The ground-state spin of spins 2 on a pentagonal prism

All 10 sites have spin s = 2. H = Σ J Sᵢ·Sⱼ over 15 bonds:
J = 1 on 1–2, 1–5, 2–3, 3–4, 4–5, 6–7, 6–10, 7–8, 8–9, 9–10
J = −1 on 1–6, 2–7, 3–8, 4–9, 5–10
Without diagonalizing, which total spin from 0 to 20 has the least energy E(S)? M is the total Sᶻ.

Bounds are rounded outwards (lower ones down, upper ones up). Differences and the percentage come from the printed bounds.

Lieb–Mattis fails on the loop 1–2–3–4–5–1, with its 5 antiferromagnetic bonds. A best collinear state turns 2, 4, 7, 9 down and frustrates 1–5, 6–10, for an energy −60 + 2×8 = −44 and |M| = 4.

S(A) sums the spins on the sites A, and a ⊗ b → c gives the sizes of two spins and of their sum. In a coupled state Sᵢ acts as gᵢS(A) (projection theorem), with g = 1 at first. Joining A to B adds the energy K times the product S(A)·S(B), where K = Σ J gᵢgⱼ over the bonds between them:
  Align S(1,4,6,9) to 8: g = 1/4, inner bonds −2×1×4 = −8.
  Align S(2,7) to 4: g = 1/2, inner bonds −1×4 = −4.
  Align S(3,8) to 4: g = 1/2, inner bonds −1×4 = −4.
  Align S(5,10) to 4: g = 1/2, inner bonds −1×4 = −4.
  S(1,4,6,9) with S(5,10), 8 ⊗ 4 → 4: product (20 − 72 − 20)/2 = −36, K = 4×1×(1/4)×(1/2) = 0.5, energy −18; g scales by (72 − 36)/20 = 9/5 and −4/5.
  S(1,4,5,6,9,10) with S(3,8), 4 ⊗ 4 → 4: product (20 − 20 − 20)/2 = −10, K = 2×1×(9/20)×(1/2) = 0.45, energy −4.5; g scales by 1/2 and 1/2.
  S(1,3,4,5,6,8,9,10) with S(2,7), 4 ⊗ 4 → 0: product (0 − 20 − 20)/2 = −20, K = 2×1×(9/40)×(1/2) + 2×1×(1/4)×(1/2) = 0.475, energy −9.5.
So min E ≤ −8 − 3×4 − 18 − 4.5 − 9.5 = −52, with S = 0. A matrix-product state certifies E(0) ≤ −58.63. Any sector with a lower bound above that is out.

Split H − 4M into solvable pieces, whose minima add up to a lower bound. M′ is a piece's own M:
  S₁·S₂ − 2M′ is least at 2 ⊗ 2 → 1: −5 − 2×1 = −7; likewise S₁·S₅, S₂·S₃, S₃·S₄, S₄·S₅, S₆·S₇, S₆·S₁₀, S₇·S₈, S₈·S₉ and S₉·S₁₀
  −S₁·S₆ is least at 2 ⊗ 2 → 4: −4; likewise S₂·S₇, S₃·S₈, S₄·S₉ and S₅·S₁₀
The pieces' fields total 2×2 = 4 on every site. The sum is −10×7 − 5×4 = −90, so at M = S, E(S) ≥ −90 + 4S. That reaches −58.63 at S ≈ 7.84, and excludes S ≥ 8.

A moment bound minimizes ⟨H⟩ requiring only ⟨O†O⟩ ≥ 0 for spin polynomials O of a given degree (at degree 3, scalars and vectors on connected sites), and that S² acts as S(S+1) in the moments used. Optimality adds two facts about a sector's lowest state: ⟨[H, Sᵢ·Sⱼ×Sₖ]⟩ = 0, and ⟨[O, [H, O]]⟩ ≥ 0 for O = Σ c Sᵢ·Sⱼ. Certified bounds on E(S) (costs are for S = 0), with a dash where one wasn't run:
S | multiplets | degree 1 (5 moments, <0.1 s) ≥ | degree 2 (76, <0.1 s) ≥ | + optimality (76, 0.1 s) ≥ | + degree 3 (375, 0.5 s) ≥ | trial ≤
0 | 19,845 | −78.542 | −59.112 | −59.006 | −58.674 | −58.630
1 | 56,925 | −78.180 | −58.754 | −58.650 | −58.301 | −58.139
2 | 86,725 | −77.456 | −58.033 | – | – | –
3 | 106,050 | −76.371 | −56.944 | – | – | –
4 | 113,706 | −74.924 | −55.481 | – | – | –
5 | 110,529 | −73.114 | −53.646 | – | – | –
6 | 98,945 | −70.944 | −51.444 | – | – | –
7 | 82,215 | −68.411 | −48.867 | – | – | –
The spins not listed are already excluded.

Degree 1 removes none; degree 2 removes S = 2 to 7; optimality removes none; degree 3 removes S = 1. E(0) is enclosed to 0.044 (0.075% of 58.63). So the ground state has S = 0, and not the collinear 4. The lowest level of another spin lies between −58.301 + 58.63 = 0.329 and −58.139 + 58.674 = 0.535 higher.

Uncertified, symmetrized ⟨Sᵢ·Sⱼ⟩ at S = 0 in the last relaxation (trial state in brackets), for one bond of each symmetry class: −3.95 (−3.94) on 1–2, 3.83 (3.84) on 1–6.